Where the heavier nuclei go in LiHeH₂⁶⁺ as a piece of the square lattice

Sites 1–4 are fixed in the xy plane at (0,0), (1,0), (1,1) and (2,1), in units of 0.9. Arrangement I has Li on 1 and He on 2; II has Li on 1 and He on 3; III has Li on 1 and He on 4; IV has Li on 2 and He on 1; V has Li on 3 and He on 1; VI has Li on 2 and He on 3. The other sites hold protons. An electron in ℝ³ has H = −½Δ − Σ Zᵢ/rᵢ in atomic units, Zᵢ being the 4 charges and rᵢ its distances to them. How do I, II, III, IV, V and VI rank by the ground energy E, and by E + U with the nuclear repulsion U?

Bounds are rounded outwards (lower ones down, upper ones up). Differences and the percentage come from the printed bounds.

First, each one's point group, its repulsion, and the upper bound from an atomic orbital exp(−Zᵢrᵢ) on the best site:
I (Cs): U = 9/0.9 + 5/√1.62 + 3/√4.05 is in [15.41908, 15.41909]. Site 1 feels the potential 2/0.9 + 1/1.27 + 1/2.01 ≈ 3.51, and gives E ≤ −7.96.
II (Cs): U = 7/0.9 + 7/√1.62 + 3/√4.05 is in [14.76820, 14.76821]. Site 1 feels the potential 1/0.9 + 2/1.27 + 1/2.01 ≈ 3.18, and gives E ≤ −7.65.
III (Cs): U = 6/0.9 + 5/√1.62 + 6/√4.05 is in [13.57646, 13.57647]. Site 1 feels the potential 1/0.9 + 1/1.27 + 2/2.01 ≈ 2.89, and gives E ≤ −7.37.
IV (Cs): U = 10/0.9 + 5/√1.62 + 2/√4.05 is in [16.03329, 16.03330]. Site 2 feels the potential 3/0.9 + 1/1.27 ≈ 4.12, and gives E ≤ −8.56.
V (Cs): U = 8/0.9 + 7/√1.62 + 2/√4.05 is in [15.38241, 15.38242]. Site 3 feels the potential 2/0.9 + 2/1.27 ≈ 3.80, and gives E ≤ −8.25.
VI (Cs): U = 11/0.9 + 5/√1.62 + 1/√4.05 is in [16.64749, 16.64750]. Site 2 is as in IV.

By Lieb's monotonicity theorem, E can't fall if none of the 6 distances shrinks. No matching of equal nuclei does that for any two of I, II, III, IV, V and VI.

Write E = −k²/2. Relative to −½Δ + k²/2, each k/rᵢ has the eigenvalue 1/n on the nth shell of Sturmians (hydrogen orbitals with exponent k) about its site. Raising these to 1/(N+1) past shell N can only strengthen the attraction, and dropping them only weaken it, so finite matrices enclose E (Birman–Schwinger). The table has these enclosures, and how many of the 15 pairs they order.
N | I | II | III | IV | V | VI | by E | by E+U | time
2 | [−9.76, −6.60] | [−9.58, −6.09] | [−9.54, −5.66] | [−9.87, −6.86] | [−9.70, −6.42] | [−9.88, −6.99] | 0 | 0 | 0.2 s
4 | [−8.64, −7.90] | [−8.25, −7.45] | [−8.00, −6.88] | [−8.96, −8.40] | [−8.63, −8.02] | [−9.03, −8.55] | 5 | 7 | 0.2 s
6 | [−8.46, −8.20] | [−8.04, −7.74] | [−7.70, −7.29] | [−8.83, −8.64] | [−8.48, −8.26] | [−8.92, −8.74] | 13 | 11 | 0.5 s
8 | [−8.41, −8.28] | [−7.98, −7.83] | [−7.62, −7.41] | [−8.795, −8.706] | [−8.44, −8.33] | [−8.879, −8.796] | 14 | 14 | 1.1 s
12 | [−8.379, −8.334] | [−7.941, −7.889] | [−7.566, −7.493] | [−8.773, −8.740] | [−8.411, −8.373] | [−8.859, −8.828] | 14 | 15 | 11 s

N = 12 leaves open I/V in E. The ground state is invariant under its point group, and the same shells give a floor ρ under the second invariant level. So an invariant Gaussian trial function with variance σ² has Temple's E ≥ ⟨H⟩ − σ²/(ρ − ⟨H⟩).
I: 328 functions (14 s) give E ≤ ⟨H⟩ ≤ −8.361647 and σ² ≤ 0.000638; with ρ = −5.97, E(I) ≥ −8.361647 − 0.000638/2.391647 ≥ −8.36192.
V: 328 functions (14 s) give E ≤ ⟨H⟩ ≤ −8.396343 and σ² ≤ 0.000542; with ρ = −5.81, E(V) ≥ −8.396343 − 0.000542/2.586343 ≥ −8.39656.

With the best bounds above, the differences in E are IV − VI in [0.055, 0.119], V − IV in [0.343, 0.377], I − V in [0.03442, 0.03492], II − I in [0.420, 0.473] and III − II in [0.32, 0.45]. So VI < IV < V < I < II < III. The widest enclosure is 5.8% of the least difference between VI and III, 1.262. Despite a smaller U, V binds the electron better than I. The differences in E + U are II − III in [0.74, 0.87], V − II in [0.106, 0.159], I − V in [0.07108, 0.07160], IV − I in [0.202, 0.237] and VI − IV in [0.495, 0.560]. So III < II < V < I < IV < VI.